Inner projections for two particles in a one-dimensional trap, with dipolar repulsion

Two particles in ℝ have H = ½(p₁² + p₂² + r₁² + r₂²) + V in oscillator units, with V = 10/r³ at distance r. E is the lowest level with odd relative parity (as for polarized fermions) and an unexcited centre of mass.

Bounds are rounded outwards (lower ones down, upper ones up). Gaps come from the printed numbers.

Write the state as f(r) times the free r exp(−r²/4). On f, H = 2 + K + V, and means ⟨…⟩ have the weight r² exp(−r²/2). Here Krᵏ = k rᵏ − k(k + 1) rᵏ⁻², so Kr = −2/r + r and Kr² = −6 + 2r². Its levels are 0, 2, 4, … ⟨Krᵏ⟩ = 0 and ⟨r⟩ = μ = 2√(2/π) ≈ 1.595769 give ⟨r⁻¹⟩ = (1/2)μ, ⟨r²⟩ = 3, ⟨r³⟩ = 4μ, ⟨r⁴⟩ = 15, ⟨r⁵⟩ = 24μ, ⟨r⁶⟩ = 105 and ⟨r⁷⟩ = 192μ.

Schwarz's inequality gives V ≥ |g⟩⟨g|/⟨g²/V⟩ for any g. Choosing g = (K − ε)f makes this weaker repulsion solvable: it lifts as many of K's levels above ε as the quadratic form G = ⟨fg⟩ + ⟨g²/V⟩ has negative directions. Try f = 1, with Kf = 0 and 1/V = r³/10:
⟨r³f²⟩ = ⟨r³⟩ = 4μ.
So G ≈ 0.63831ε² − ε, negative from 0 to 1.567. Hence E − 2 ≥ 1.566.

At ε = 1.804, one level must be lifted:
f = 1 + 3.7r − 12r²
g = −7.4/r + 70.196 − 2.9748r − 2.352r²
⟨fg⟩ ≈ ⟨−7.4/r + 42.816 + 345.55r − 855.71r² + 26.995r³ + 28.224r⁴⟩ ≈ −1383.13
⟨g²/V⟩ ≈ ⟨5.476r − 103.89r² + 497.15r³ − 38.283r⁴ − 32.135r⁵ + 1.3993r⁶ + 0.55319r⁷⟩ ≈ 1381.87.
G ≈ −1.26 < 0, so E − 2 ≥ 1.804. Bazley's projection on 1, 2, 4, 8 and 16 of K's eigenfunctions gives 1.566, 1.8028, 1.8038, 1.8075 and 1.80953.

Building f from the first n of 1, r, r², …, with Rayleigh–Ritz in r, r², r³, …, encloses E − 2. Gaps are relative to V's shift of this level, about 1.81.
n | lower | upper | gap | time
2 | 1.65 | 1.82 | 9.4% | 10 ms
3 | 1.8048 | 1.8149 | 0.56% | 10 ms
4 | 1.8094 | 1.8119 | 0.14% | 10 ms
6 | 1.80962 | 1.80999 | 0.020% | 20 ms
8 | 1.809846 | 1.809914 | 0.0038% | 40 ms
12 | 1.8099002 | 1.8099026 | 0.00013% | 60 ms
16 | 1.80990078 | 1.80990103 | 1.4×10⁻⁵% | 0.11 s
24 | 1.8099009953 | 1.8099009985 | 1.8×10⁻⁷% | 0.22 s
So 3.8099009953 ≤ E ≤ 3.8099009985.